Local energies for the transverse-field Ising model on a graph of five sites and five bonds

The bonds ⟨ij⟩ are 1–2, 2–3, 2–4, 3–4, 4–5. With Pauli matrices, H = Σ J ZᵢZⱼ − Σ h Xᵢ. Enclose the lowest eigenvalue E₀ for
  (a) J = 2; h = 1
  (b) J = 2 on 2–4 and −1 elsewhere; h = 1
  (c) J = −1; h = 4

Bounds are rounded outwards (lower ones down, upper ones up). Percentages come from the rounded numbers as printed.

(a) No off-diagonal element is positive, so by Perron–Frobenius some ground state is nonnegative and has every symmetry. Up to the site permutation (1 5)(2 4), and flipping all spins, the amplitudes (with their weights) are ψ₁ on ↑↑↑↑↑ (2), ψ₂ on ↓↑↑↑↑ (4), ψ₃ on ↑↓↑↑↑ (4), ψ₄ on ↑↑↓↑↑ (2), ψ₅ on ↓↓↑↑↑ (4), ψ₆ on ↓↑↓↑↑ (4), ψ₇ on ↓↑↑↓↑ (4), ψ₈ on ↓↑↑↑↓ (2), ψ₉ on ↑↓↓↑↑ (4), ψ₁₀ on ↑↓↑↓↑ (2). The weight w counts the configurations that share an amplitude. H is symmetric for the squared norm Σ wψ², and ⟨H⟩ = Σ wψ(Hψ)/Σ wψ². On the amplitudes, H acts as
  (Hψ)₁ = 10ψ₁ − 2ψ₂ − 2ψ₃ − ψ₄
  (Hψ)₂ = −ψ₁ + 6ψ₂ − ψ₅ − ψ₆ − ψ₇ − ψ₈
  (Hψ)₃ = −ψ₁ − 2ψ₃ − ψ₅ − ψ₇ − ψ₉ − ψ₁₀
  (Hψ)₄ = −ψ₁ + 2ψ₄ − 2ψ₆ − 2ψ₉
  (Hψ)₅ = −ψ₂ − ψ₃ + ψ₅ − ψ₆ − ψ₉
  (Hψ)₆ = −ψ₂ − ψ₄ − ψ₅ − 2ψ₆ − ψ₇ − ψ₁₀
  (Hψ)₇ = −ψ₂ − ψ₃ − ψ₆ − 7ψ₇ − ψ₉
  (Hψ)₈ = −2ψ₂ + 2ψ₈ − 2ψ₉ − ψ₁₀
  (Hψ)₉ = −ψ₃ − ψ₄ − ψ₅ − ψ₇ − ψ₈ − 2ψ₉
  (Hψ)₁₀ = −2ψ₃ − 2ψ₆ − ψ₈ − 6ψ₁₀
The row sums are 5, 1, −7, −3, −3, −7, −11, −3, −7, −11, so E₀ ≥ −11 (Gershgorin).

For any positive ψ, the lowest level is a weighted average of the entry-by-entry ratios Hψ/ψ, as the overlap of ψ with that nonnegative ground state shows. So the least ratio is a lower bound (Barta), while ⟨H⟩ is an upper bound. ψ = (1, 1, 2, 1, 1, 2, 5, 1, 2, 4) gives Hψ = (3, −4, −17, −7, −6, −16, −42, −8, −14, −33), with ratios 3, −4, −8.5, −7, −6, −8, −8.4, −8, −7, −8.25. The least gives E₀ ≥ −17/2 = −8.5, and ⟨H⟩ = (6 − 16 − 136 − 14 − 24 − 128 − 840 − 16 − 112 − 264)/(2 + 4 + 16 + 2 + 4 + 16 + 100 + 2 + 16 + 32) = −772/97 ≤ −7.9587.

ψ = (1, 2, 5, 2, 2, 5, 13, 3, 4, 11) gives Hψ = (−6, −12, −41, −15, −14, −40, −107, −17, −33, −89), with ratios of about −6, −6, −8.2, −7.5, −7, −8, −8.23, −5.67, −8.25, −8.09. The least gives E₀ ≥ −33/4 = −8.25, and ⟨H⟩ = (−12 − 96 − 820 − 60 − 112 − 800 − 5564 − 102 − 528 − 1958)/(2 + 16 + 100 + 8 + 16 + 100 + 676 + 18 + 64 + 242) = −5026/621 ≤ −8.0933.

Hence −8.25 ≤ E₀ ≤ −8.0933, a gap of 7.5% of the trial energy's depth below the best unsymmetrized configuration (at −6). Numerically (uncertified) E₀ ≈ −8.1163, so the lower bound has 85% of the slack.

(b) Now
  (Hψ)₁ = −2ψ₁ − 2ψ₂ − 2ψ₃ − ψ₄
  (Hψ)₂ = −ψ₁ − ψ₅ − ψ₆ − ψ₇ − ψ₈
  (Hψ)₃ = −ψ₁ − 2ψ₃ − ψ₅ − ψ₇ − ψ₉ − ψ₁₀
  (Hψ)₄ = −ψ₁ + 2ψ₄ − 2ψ₆ − 2ψ₉
  (Hψ)₅ = −ψ₂ − ψ₃ − 5ψ₅ − ψ₆ − ψ₉
  (Hψ)₆ = −ψ₂ − ψ₄ − ψ₅ + 4ψ₆ − ψ₇ − ψ₁₀
  (Hψ)₇ = −ψ₂ − ψ₃ − ψ₆ − ψ₇ − ψ₉
  (Hψ)₈ = −2ψ₂ + 2ψ₈ − 2ψ₉ − ψ₁₀
  (Hψ)₉ = −ψ₃ − ψ₄ − ψ₅ − ψ₇ − ψ₈ − 2ψ₉
  (Hψ)₁₀ = −2ψ₃ − 2ψ₆ − ψ₈ + 6ψ₁₀
The row sums are −7, −5, −7, −3, −9, −1, −5, −3, −7, 1, so E₀ ≥ −9.

ψ = (3, 2, 3, 2, 5, 2, 2, 2, 3, 1) gives Hψ = (−18, −14, −20, −9, −35, −4, −12, −7, −20, −6), with ratios of about −6, −7, −6.67, −4.5, −7, −2, −6, −3.5, −6.67, −6. The least gives E₀ ≥ −7, and ⟨H⟩ = (−108 − 112 − 240 − 36 − 700 − 32 − 96 − 28 − 240 − 12)/(18 + 16 + 36 + 8 + 100 + 16 + 16 + 8 + 36 + 2) = −401/64 ≤ −6.2656.

ψ = (9, 7, 11, 5, 20, 4, 6, 5, 11, 3) gives Hψ = (−59, −44, −71, −29, −133, −25, −39, −29, −69, −17), with ratios of about −6.56, −6.29, −6.45, −5.8, −6.65, −6.25, −6.5, −5.8, −6.27, −5.67. The least gives E₀ ≥ −6.65, and ⟨H⟩ = (−1062 − 1232 − 3124 − 290 − 10640 − 400 − 936 − 290 − 3036 − 102)/(162 + 196 + 484 + 50 + 1600 + 64 + 144 + 50 + 484 + 18) = −5278/813 ≤ −6.4920.

Hence −6.65 ≤ E₀ ≤ −6.4920, a gap of 6.3% of the trial energy's depth below the best unsymmetrized configuration (at −4). Numerically E₀ ≈ −6.5022, so the lower bound has 94% of the slack.

(c) Now
  (Hψ)₁ = −5ψ₁ − 8ψ₂ − 8ψ₃ − 4ψ₄
  (Hψ)₂ = −4ψ₁ − 3ψ₂ − 4ψ₅ − 4ψ₆ − 4ψ₇ − 4ψ₈
  (Hψ)₃ = −4ψ₁ + ψ₃ − 4ψ₅ − 4ψ₇ − 4ψ₉ − 4ψ₁₀
  (Hψ)₄ = −4ψ₁ − ψ₄ − 8ψ₆ − 8ψ₉
  (Hψ)₅ = −4ψ₂ − 4ψ₃ − 5ψ₅ − 4ψ₆ − 4ψ₉
  (Hψ)₆ = −4ψ₂ − 4ψ₄ − 4ψ₅ + ψ₆ − 4ψ₇ − 4ψ₁₀
  (Hψ)₇ = −4ψ₂ − 4ψ₃ − 4ψ₆ − ψ₇ − 4ψ₉
  (Hψ)₈ = −8ψ₂ − ψ₈ − 8ψ₉ − 4ψ₁₀
  (Hψ)₉ = −4ψ₃ − 4ψ₄ − 4ψ₅ − 4ψ₇ − 4ψ₈ + ψ₉
  (Hψ)₁₀ = −8ψ₃ − 8ψ₆ − 4ψ₈ + 3ψ₁₀
The row sums are −25, −23, −19, −21, −21, −19, −17, −21, −19, −17, so E₀ ≥ −25.

ψ = (6, 5, 4, 5, 4, 4, 4, 5, 4, 4) gives Hψ = (−122, −107, −84, −93, −88, −84, −72, −93, −84, −72), with ratios of about −20.33, −21.4, −21, −18.6, −22, −21, −18, −18.6, −21, −18. The least gives E₀ ≥ −22, and ⟨H⟩ = (−1464 − 2140 − 1344 − 930 − 1408 − 1344 − 1152 − 930 − 1344 − 576)/(72 + 100 + 64 + 50 + 64 + 64 + 64 + 50 + 64 + 32) = −1579/78 ≤ −20.2435.

ψ = (15, 13, 10, 12, 11, 10, 9, 12, 10, 9) gives Hψ = (−307, −267, −206, −232, −227, −206, −181, −232, −206, −181), with ratios of about −20.47, −20.54, −20.6, −19.33, −20.64, −20.6, −20.11, −19.33, −20.6, −20.11. The least gives E₀ ≥ −227/11 ≥ −20.6364, and ⟨H⟩ = (−9210 − 13884 − 8240 − 5568 − 9988 − 8240 − 6516 − 5568 − 8240 − 3258)/(450 + 676 + 400 + 288 + 484 + 400 + 324 + 288 + 400 + 162) = −9839/484 ≤ −20.3285.

Hence −20.6364 ≤ E₀ ≤ −20.3285, a gap of 2.0% of the trial energy's depth below the best unsymmetrized configuration (at −5). Numerically E₀ ≈ −20.3381, so the lower bound has 97% of the slack.